Free energy of a mixed-spin Heisenberg cluster of seven sites

Quantum spins a, b, f, g of size 1 and c, d, e of size 1/2 have H = ΣJ S·S′ = a·b + a·f + a·g + b·c + b·g + c·d + d·e + e·f + f·g. With ħ and Boltzmann's constant 1, bound F = −T ln Z at T = 2.

Bounds are rounded outwards (lower ones down, upper ones up), and the gaps between them come from the printed numbers.

There are 3⁴ × 2³ = 648 states. With X = S(S + 1) = 2 and 3/4, the means mₙ of Hⁿ over them are m₁ = 0, m₂ = ΣJ²XX′/3 = (5×2² + 2×(3/4)×2 + 2×(3/4)²)/3 = 193/24 and, with two triangles, abg and afg, m₃ = (2/3)ΣΠ(JX) − ΣJ³XX′/6 = (2/3)(2×8) − (193/8)/6 = 319/48. Exact integer traces give the next ones as 15931/96, 165905/576, 5412529/1152, 75750199/6912.

Adding angular momenta, b·(a + g) ≥ −3, (a·f + a·g + f·g) ≥ −3, c·(b + d) ≥ −5/4 and e·(d + f) ≥ −5/4, so H ≥ −17/2. Parallel spins give the ceiling 13/2.

Z/648 is the mean over the spectrum of φ(x) = exp(−(1/2)x), whose derivatives alternate in sign. A Gauss, Radau or Lobatto rule replaces the spectrum by a few weighted nodes with the same first K moments. It fixes none, one or both of those two ends as nodes, and the others are the roots of an orthogonal polynomial. By Hermite's remainder it overestimates Z if it has a node at −17/2, and otherwise underestimates it.
K = 2: Radau gives (193/1927) φ(−17/2) + 0.8998 φ(193/204) ≈ 7.021 + 0.561, so F ≥ −17.000.
   Radau gives 0.8401 φ(−193/156) + (193/1207) φ(13/2) ≈ 1.5595 + 0.0062, so F ≤ −13.844.
K = 3: Lobatto gives 0.04084 φ(−17/2) + 0.8433 φ(−0.4815) + 0.1159 φ(13/2) ≈ 2.863 + 1.073 + 0.004, so F ≥ −15.691.
   Gauss, from the roots of 4632x² − 3828x − 37249, gives 0.57210 φ(−2.4525) + 0.42790 φ(3.2789) ≈ 1.950 + 0.083, so F ≤ −14.366.
K = 4: Radau, from the roots of 659902x² − 1483308x − 4419339, gives 0.0158838 φ(−17/2) + 0.66414 φ(−1.6975) + 0.3200 φ(3.945) ≈ 1.1135 + 1.5519 + 0.0445, so F ≥ −14.942.
   Radau, from the roots of 133571x² + 248241x − 630447, gives 0.37515 φ(−3.2922) + 0.5579 φ(1.434) + 0.06696 φ(13/2) ≈ 1.946 + 0.272 + 0.003, so F ≤ −14.543.
K = 5: Lobatto, from the roots of x² + 0.4924x − 5.378, gives 0.007137 φ(−17/2) + 0.4834 φ(−2.578) + 0.4542 φ(2.086) + 0.05531 φ(13/2) ≈ 0.500 + 1.754 + 0.160 + 0.002, so F ≥ −14.713.
   Gauss, from the roots of x³ − 1.0173x² − 19.795x + 1.5348, gives 0.2298 φ(−4.012) + 0.5933 φ(0.07725) + 0.1769 φ(4.952) ≈ 1.708 + 0.571 + 0.015, so F ≤ −14.608.
K = 6: Radau, from the roots of x³ − 2.6409x² − 16.146x + 12.408, gives 0.003332 φ(−17/2) + 0.32717 φ(−3.3289) + 0.5282 φ(0.7084) + 0.1413 φ(5.261) ≈ 0.234 + 1.728 + 0.371 + 0.010, so F ≥ −14.651.
   Radau, from the roots of x³ + 2.23942x² − 13.7427x − 13.8367, gives 0.14102 φ(−4.5803) + 0.54664 φ(−0.92500) + 0.27168 φ(3.2659) + 0.040657 φ(13/2) ≈ 1.393 + 0.868 + 0.053 + 0.002, so F ≤ −14.627.

Twenty traces took 0.2 s. Gaps are relative to −T ln 648 − F, which is 1.69 at the last row's midpoint, and K = 11 is skipped.
K | F ≥ | F ≤ | gap
6 | −14.651 | −14.627 | 1.4%
7 | −14.6370 | −14.6321 | 0.29%
8 | −14.63414 | −14.63323 | 0.054%
9 | −14.63359 | −14.63343 | 0.0095%
10 | −14.633506 | −14.633481 | 0.0015%
12 | −14.63348804 | −14.63348761 | 2.5×10⁻⁵%
For the lower bound at K = 6, the bond-by-bond floor −27/2 gives −14.695, and the floor −6.76 from a certified diagonalization gives −14.642.

The susceptibility has χT = tr M²e^(−H/T)/Z, with M = ΣSᶻ. The same rules bound that trace, on the spectrum weighted by M², and it is divided by the opposite bound on Z. The mean of M² over all states is ΣX/3 = 41/12, that of M²H is (2/9)ΣJXX′ = 193/36, and higher powers of H give 31493/864, 83233/576, 1082149/1152, 32953711/6912. With K = 12:
T | F ≥ | F ≤ | χT ≥ | χT ≤
8 | −52.275 | −52.274 | 2.817 | 2.818
4 | −26.821 | −26.820 | 2.350 | 2.351
2 | −14.634 | −14.633 | 1.708 | 1.709
1 | −9.309 | −9.308 | 1.022 | 1.024
1/2 | −7.54 | −7.44 | 0.41 | 0.68